A strict-correlation bound on the ground state of two electrons hopping on 5 sites of a diamond lattice

A finite lattice model has two spin-polarized electrons, at most one per site. With coordinates in units of 1/√3, the sites are A (3,1,0), B (2,0,1), C (1,1,2), D (0,0,3), E (2,2,3). The Coulomb pair energy 60/r is rounded to w = 60, 37, 31, 24 at squared distances r² = 1, 8/3, 11/3, 19/3. With n_i counting the particles on site i, the Hamiltonian is Ĥ = T + W, where W is the total repulsion and T hops with amplitude −t = −20 along the bonds AB, BC, CD, CE. E₀ is its lowest eigenvalue.

Bounds are rounded outwards (lower ones down, upper ones up). Gaps come from the printed numbers.

The pair energies are
   B  C  D  E
A 60 37 24 31
B    60 37 37
C       60 60
D          37

Upper bounds. Without hopping, the best configuration (list of occupied sites) is AD, with repulsion 24, so E₀ ≤ 24. A trial vector from diagonalizing 10 states gives E₀ ≤ −13.30, with ⟨n⟩ = A 0.66, B 0.35, C 0.39, D 0.36, E 0.25 (rounding makes them total 2.01). Gaps are relative to the 37.30 that hopping gains.

Lower bounds. For any potential u, Ĥ = (T + Σ u_i n_i) + (W − Σ u_i n_i). The first part describes free fermions, and is at least the sum of its lowest filled levels, which are rounded down here. The second is classical, and is at least its minimum over the 10 configurations.
1. Take u = 0. The filled levels sum to −36.96 − 15.31 = −52.27. The classical minimum is 24, at AD. So E₀ ≥ −28.27 (gap 40%).
2. Take the mean field of the trial occupations, Σ_{j≠i} w_ij ⟨n_j⟩, rounded and shifted: u = (0, 34, 30, 9, 18). The filled levels sum to −15.42 − 5.16 = −20.58. The classical minimum is 37 − 52 = −15, at BE. So E₀ ≥ −35.58 (gap 60%).
3. Maximize over u, which is Kohn–Sham theory with the strictly correlated functional, and round: u = (2, 15, 13, 0, 0). The filled levels sum to −28.40 − 10.28 = −38.68. The classical minimum is 37 − 15 = 22, at AC (tied with AD, BD and BE). So E₀ ≥ −16.68 (gap 9.1%).

Before u is rounded, mixtures of the free ground states and of the classical minima share one density, A 0.62, B 0.38, C 0.41, D 0.30, E 0.30 (uncertified; rounding makes them total 2.01). The determinant of the filled levels is itself a trial state, with energy at most −12.7. The gap of 3.38 has two sources: the trial vector lies 0.50 above step 3's sum of levels and 2.88 above its classical minimum. Eight of the vector's likeliest configurations are
configuration | repulsion W | Σu | W − Σu above its minimum | probability
AC | 37 | 15 | 0 | 0.272
AD | 24 | 2 | 0 | 0.221
AE | 31 | 2 | 7 | 0.142
BD | 37 | 15 | 0 | 0.126
BC | 60 | 28 | 10 | 0.105
BE | 37 | 15 | 0 | 0.097
AB | 60 | 17 | 21 | 0.020
CD | 60 | 13 | 25 | 0.0097

Changing the hopping, with u optimized anew and each gap relative to that hopping's gain:
t | E₀ ≥, with u = 0 | E₀ ≥, best u | E₀ ≤ | gap
1 | 21.3 | 23.8339 | 23.8462 | 8.0%
3 | 16.1 | 22.305 | 22.616 | 22%
10 | −2.2 | 8.15 | 10.61 | 18%
20 | −28.3 | −16.68 | −13.30 | 9.1%
30 | −54.4 | −42.34 | −38.61 | 6.0%
100 | −237.4 | −224.60 | −220.30 | 1.8%